Ground-state energy of soft matter in 4 dimensions with the flat-topped repulsion exp(−(r/1.1)⁴)

Identical classical particles lie in 4 dimensions at mean density 1, with the pair energy v(r) = exp(−(r/1.1)⁴). They may coincide. Bound e₀, the infimum of the energy per particle e over all periodic configurations, with any cell and any number of particles in it.

Bounds are rounded outwards (lower ones down, upper ones up). Unless stated otherwise, gaps come from the printed bounds, and shares of the gap are rounded so that they add up.

Poisson summation gives, for any smooth and rapidly falling radial h,
e = [ĥ(0) − h(0)]/2 + ½ Σ n (v − h)(r) + ½ Σ m ĥ(k),
where n is the mean number of partners at distance r, m ≥ 0 is the Bragg intensity at |k| > 0 (1 for each reciprocal vector of a lattice), and transforms use exp(−2πik·x). The first term is Cohn and Kumar's bound if h ≤ v and ĥ ≥ 0. Numerically v̂(0) = 7.225, and v̂ dips to −0.15 at k = 0.87, so h = v isn't allowed. The D₄ crystal has its first Bragg shell at 1.189, and putting that at the dip would take (1.189/0.87)⁴ = 3.5 particles per site.

The best trial crystal from a wider scan, and four of its rivals, with each pair on a site costing v(0) = 1. Both v and e use the unrounded r, and e covers all shells, with the tail bounded.
crystal | per site | first three r (n) on other sites | v(r) | e, at most
D₄ | 3 | 1.565 (72), 2.213 (72), 2.711 (288) | 0.0166, 7.6×10⁻⁸, <10⁻¹² | 1.5978
D₄ | 4 | 1.682 (96), 2.378 (96), 2.913 (384) | 0.00424, 3.2×10⁻¹⁰, <10⁻¹² | 1.704
A₄ | 3 | 1.522 (60), 2.152 (90), 2.636 (180) | 0.0256, 4.29×10⁻⁷, <10⁻¹² | 1.768
A₄ | 4 | 1.636 (80), 2.313 (120), 2.833 (240) | 0.00754, 3.2×10⁻⁹, <10⁻¹² | 1.802
A₄* | 3 | 1.439 (30), 1.763 (60), 2.276 (60) | 0.0533, 0.00136, 1.1×10⁻⁸ | 1.840

A certificate of degree 3. With x = 0.6πr² and y = πk²/0.6, the transform takes x, x², x³ times e⁻ˣ to 2 − y, 6 − 6y + y², 24 − 36y + 12y² − y³ times 0.6^(−2) e⁻ʸ. So
h = (0.998 + 0.101x + 0.2x² − 0.0424x³) e⁻ˣ has
ĥ = 0.6^(−2) (1.3824 + 0.2254y − 0.3088y² + 0.0424y³) e⁻ʸ.
Interval arithmetic proves h ≤ v and ĥ ≥ 0. It's nearly tight at r = 0 (v = 1.000, h = 0.9980), r = 1.63 (v = 0.008055, h = 0.007981) and k = 0.92 (ĥ = 0.00023). With ĥ(0) = 3.8400 it gives e₀ ≥ 1.42.

Higher degrees, verified in the same way, with the best of five widths. Gaps are relative to the upper bound. The shells (uncertified) are the first with a weight over 0.001 in the relaxed optimum, the cheapest n, m ≥ 0 that obey Poisson's formula to that degree. No configuration need have them.
degree | x/πr² | r (n) | k (m) | lower bound | gap | seconds (for that width)
3 | 0.6 | 0 (2.12), 1.634 (96) | 0.925 (30.7) | 1.429 | 11% | 0.04
7 | 0.6 | 0 (2.17), 1.61 (85.3), 2.594 (332) | 0.905 (26.9), 1.456 (103) | 1.5167 | 5.1% | 0.07
15 | 0.6 | 0 (2.16), 1.606 (83.7), 2.525 (245) | 0.903 (26.5), 1.42 (77.4) | 1.5284 | 4.3% | 0.1
27 | 0.6 | 0 (2.16), 1.606 (83.6), 2.521 (240) | 0.903 (26.4), 1.417 (75.8) | 1.5290 | 4.3% | 0.1
41 | 0.8 | 0 (2.16), 1.605 (83.6), 2.521 (240) | 0.903 (26.4), 1.417 (75.7) | 1.5290 | 4.3% | 0.2
So 1.5290 ≤ e₀ ≤ 1.5978.

The gap, from unrounded values, shell by shell in the best trial state:
shell | n or m | share of gap
r = 0 | 2 | under 0.1%
r = 1.565 | 72 | 23.5%
r = 2.213 | 72 | 45.5%
k = 0.904 | 24 | under 0.1%
k = 1.278 | 24 | 20.2%
k = 1.565 | 96 | 4.8%
Farther shells supply 6.0%.

The last h also proves e₀ ≥ 2.029ρ − 0.5 at every density ρ. If no two particles are closer than r₀, h ≤ v is only needed beyond it, and degree 41 gives e ≥ 1.5446 for r₀ = 0.1, e ≥ 1.5925 for r₀ = 0.2 and e ≥ 1.6770 for r₀ = 0.3. So no configuration that keeps all particles 0.3 apart can reach e₀.